Sharing the kinetic energy among the terms of the potential −4/r + 2√r + r²

In the continuum in three dimensions, H = −∇² + V(r) (ħ = 1, mass ½), with V(r) = −4/r + 2√r + r². Bound the lowest level E for ℓ = 0, ℓ = 4 and ℓ = 6 by splitting H into three one-term problems. Errors, in brackets, are relative to the kinetic energy.

Bounds are rounded outwards (lower ones down, upper ones up), and the scaled levels ε are rounded down. Errors come from the printed numbers.

Give each term a share x of T = −∇². The lowest level of a sum is at least the sum of the lowest levels, which by scaling are 16ε/x for −4/r, 2^(4/5) x^(1/5) ε for 2√r and √x ε for r². Each ε is the level for coefficients of unit size. It depends on λ, where the centrifugal term is (λ² − ¼)/r². For −1/r, ε = −1/(1 + 2λ)². For r², ε = 2 + 2λ. Validated node counts bound ε from below in the other cases. The best shares make ⟨T⟩ equal in the pieces' own ground states. Next, λ²/r² can have its own shares y, so that a piece's kinetic part is proportional to x(−d²/dr² − 1/(4r²)) + yλ²/r², and its own λ is λ√(y/x). The best y make the pieces agree on ⟨1/r²⟩ too. Moments are uncertified, as is a piece's slack, which is its energy in the true state minus its lowest level. Errors are measured from the middle of the true level's interval.

For ℓ = 0, λ = 0.5, and the true level has −1.85237 < E < −1.85236, ⟨T⟩ ≈ 5.55 and ⟨1/r²⟩ ≈ 10.5. With ε = −0.25, 1.83339 and 3, equal shares give −12.000 + 2.562 + 1.732, or E ≥ −7.71 (106%), and ⟨T⟩ ≈ 36.0, 1.54 and 2.60. Shares 0.8561, 0.0684 and 0.0755 give −4.672 + 1.867 + 0.824, or E ≥ −1.99 (2.5%), with ⟨T⟩ ≈ 5.46, 5.46 and 5.46, and ⟨1/r²⟩ ≈ 10.9, 8.31 and 7.28. With both kinds of share:
term | x | y | own λ | ε | level | ⟨1/r²⟩ | share of slack
−4/r | 0.787 | 0.9229 | 0.54145 | −0.230495 | −4.6860 | 10.6 | 28%
2√r | 0.093 | 0.0412 | 0.33280 | 1.7364 | 1.8801 | 10.6 | 12%
r² | 0.12 | 0.0359 | 0.27348 | 2.54696 | 0.8823 | 10.6 | 60%
This sums to E ≥ −1.924 (1.3%), so y removes 48% of the error. The radial function exp(−½r/b) has ⟨H⟩ ≈ 0.25/b² − 2/b + 3.32335√b + 12b². At b = 0.21 that is 5.6689 − 9.5238 + 1.5230 + 0.5292, so E ≤ −1.802 (0.91%). The radial function exp(−½(r/b)^1.1) has ⟨H⟩ ≈ 0.3529315/b² − 2.37215/b + 3.01541√b + 7.84916b². At b = 0.251 that is 5.60200 − 9.45080 + 1.51072 + 0.49450, so E ≤ −1.8435 (0.16%).

For ℓ = 4, λ = 4.5, and the true level has 12.038342 < E < 12.038343, ⟨T⟩ ≈ 6.43 and ⟨1/r²⟩ ≈ 0.264. With ε = −0.01, 3.21233 and 11, equal shares give −0.480 + 4.490 + 6.351, or E ≥ 10.36 (26%), and ⟨T⟩ ≈ 1.44, 2.69 and 9.53. Shares 0.158, 0.112 and 0.73 give −1.0127 + 3.6098 + 9.3984, or E ≥ 11.995 (0.67%), with ⟨T⟩ ≈ 6.41, 6.45 and 6.44, and ⟨1/r²⟩ ≈ 0.285, 0.270 and 0.260. With both kinds of share:
term | x | y | own λ | ε | level | ⟨1/r²⟩
−4/r | 0.053 | 0.176 | 8.2003 | −0.00330271 | −0.99704 | 0.264
2√r | 0.09 | 0.117 | 5.1308 | 3.36022 | 3.61443 | 0.264
r² | 0.857 | 0.707 | 4.0873 | 10.1745 | 9.41897 | 0.264
This sums to E ≥ 12.0363 (0.032%), so y removes 95% of the error. The radial function r⁴ exp(−½(r/b)^1.8) has ⟨H⟩ ≈ 4.0162874/b² − 1.5773525/b + 3.252284√b + 7.545884b². At b = 0.79 that is 6.435327 − 1.996649 + 2.890693 + 4.709386, so E ≤ 12.03876 (0.0065%).

For ℓ = 6, λ = 6.5, and the true level has 16.640710 < E < 16.640711, ⟨T⟩ ≈ 8.35 and ⟨1/r²⟩ ≈ 0.173. With ε = −1/196, 3.65155 and 15, equal shares give −0.245 + 5.104 + 8.660, or E ≥ 13.51 (37%), and ⟨T⟩ ≈ 0.735, 3.06 and 13.0. Shares 0.0989, 0.0951 and 0.806 give −0.8254 + 3.9713 + 13.4666, or E ≥ 16.612 (0.34%), with ⟨T⟩ ≈ 8.35, 8.35 and 8.35, and ⟨1/r²⟩ ≈ 0.183, 0.176 and 0.171. With both kinds of share:
term | x | y | own λ | ε | level | ⟨1/r²⟩
−4/r | 0.03 | 0.107 | 12.276 | −0.00153171 | −0.816912 | 0.174
2√r | 0.071 | 0.0987 | 7.6638 | 3.87429 | 3.974365 | 0.173
r² | 0.899 | 0.7943 | 6.1098 | 14.2195 | 13.482306 | 0.173
This sums to E ≥ 16.63975 (0.012%), so y removes 97% of the error. The radial function r⁶ exp(−½(r/b)^1.9) has ⟨H⟩ ≈ 6.371052/b² − 1.421936/b + 3.4024174√b + 8.8319075b². At b = 0.874 that is 8.340427 − 1.626929 + 3.180851 + 6.746482, so E ≤ 16.64084 (0.0016%).